O(4) quantum rotors on the zigzag chain

Each site of the infinite zigzag chain (short bonds join i to i + 1, and long bonds i to i + 2) has a unit vector n with 4 components, whose squared angular momentum L² has levels l(l + 2). A site has 2 short bonds and 2 long bonds.
H = ½ Σ L_i² − 10 Σ_short n_i·n_j − Σ_long n_i·n_j.
Bound the ground-state energy per site, e.

Bounds are rounded outwards (lower ones down, upper ones up). Gaps come from the printed bounds.

Write the coupling as −11n·γn, where the matrix γ has 5/11 on short bonds and 1/22 on long bonds. Then −1 ≤ γ ≤ 1, and dropping L² gives e ≥ −11. Next give each bond the share |γ_ij| of its ends' kinetic energy. Its ground state is rotation invariant, and there it is |γ_ij| times the pendulum L² − 22 cos θ, with cos θ = n_i·n_j, which is tridiagonal on the zonal harmonics C_l, since cos θ C_l = ((l + 2)C_(l+1) + l C_(l−1))/(2l + 2). Its off-diagonal entries are negative, so putting any positive numbers in place of the C_l bounds it by the least ratio of a row's value to its C_l. Successive ratios C_l/C_(l−1) = 0.607, 0.444, 0.332, 0.254, 0.2, 0.194, 1, 1, … give at least −13.39. The shares add up to ½ per site, so e ≥ −6.695.

Completing a square gives L_i² ≥ div F_i − F_i² for any tangent field F_i. For a matrix B = b(γ), let F_i be the part of (Bn)_i tangent to the sphere, and s = n_i·(Bn)_i. Then L_i² ≥ 3(B_ii − s) + s² − (Bn)_i², and s² − 3s ≥ −9/4. What is left of H is a quadratic form in unit vectors, which its extreme eigenvalue bounds, so
e ≥ (3/2) tr b − 9/8 − ½ max(b² + 22γ),
with the trace taken per site and the maximum over −1 ≤ γ ≤ 1. Closed walks, with steps u = 5/11 and v = 1/22, give tr γ² = 2u² + 2v² = 101/242, tr γ³ = 6u²v = 75/1331, tr γ⁴ = 6u⁴ + 24u²v² + 6v⁴ ≈ 0.266, tr γ⁵ = 40u⁴v + 60u²v³ ≈ 0.0788 and tr γ⁶ = 20u⁶ + 210u⁴v² + 180u²v⁴ + 20v⁶ ≈ 0.195, while tr γ = 0.
b = 3.78 − 2.91γ has tr b = 3.78 and b² + 22γ = 14.2884 + 0.0004γ + 8.4681γ² ≤ 22.757, so e ≥ −6.834.
b = 4.6 − 2.9γ − 1.14γ² has tr b ≈ 4.12421 and b² + 22γ = 21.16 − 4.68γ − 2.078γ² + 6.612γ³ + 1.2996γ⁴ ≤ 22.314, so e ≥ −6.096.
b = 4.71 − 2.42γ − 1.15γ² − 0.67γ³ has tr b ≈ 4.19229 and b² + 22γ = 22.1841 − 0.7964γ − 4.9766γ² − 0.7454γ³ + 4.5653γ⁴ + 1.541γ⁵ + 0.4489γ⁶ ≤ 22.223, so e ≥ −5.949.
The spherical model's b = √(22 − 22γ) has tr b ≥ 4.2804 by Gauss quadrature, so e ≥ −5.705, which is the spin-wave energy less 9/8, but for rounding and the error of that quadrature.

From above, independent rotors with |ψ|² = exp(κ cos θ) have ⟨cos θ⟩ = m(κ) = I₂(κ)/I₁(κ) and energy (3/8)κm − 11m². At κ = 8.2, m = 0.82347 and e ≤ −4.926. The bound from a Jastrow state, |ψ|² = exp(−0.29 × potential energy), is only −2.787. If |ψ|² is the distribution of the directions of correlated Gaussian vectors, the bound is only −4.505.

The table collects the lower bounds, by the degree of b. Gaps to −4.926 are relative to the best trial state's |e|, 4.926.
method | e ≥ | gap | seconds
single bonds | −6.695 | 36% | –
degree 1 | −6.834 | 39% | 0.01
degree 2 | −6.096 | 24% | 0.01
degree 3 | −5.949 | 21% | 0.01
degree 5 | −5.804 | 18% | 0.02
degree 8 | −5.743 | 17% | 0.08
square root | −5.705 | 16% | 0.1
So −5.705 ≤ e ≤ −4.926. Second-order perturbation theory gives −(100 + 1)/12 ≈ −8.417, below the proved floor. Spin waves give −11 + 3/2 × 4.281 ≈ −4.58, above a trial state.

With the coupling scaled, and the better lower bound's gap relative to the size of the upper bound:
factor | e ≥ (bonds) | e ≥ (square root) | e ≤ | state | gap
1/8 | −0.284 | −0.179 | −0.117 | Jastrow | 53%
1/4 | −0.933 | −0.657 | −0.417 | Gaussian | 58%
1/2 | −2.65 | −2.09 | −1.50 | product | 39%
2 | −15.65 | −14.05 | −13.00 | product | 8.1%
4 | −34.73 | −32.29 | −30.87 | product | 4.6%
16 | −156.97 | −151.45 | −148.79 | product | 1.8%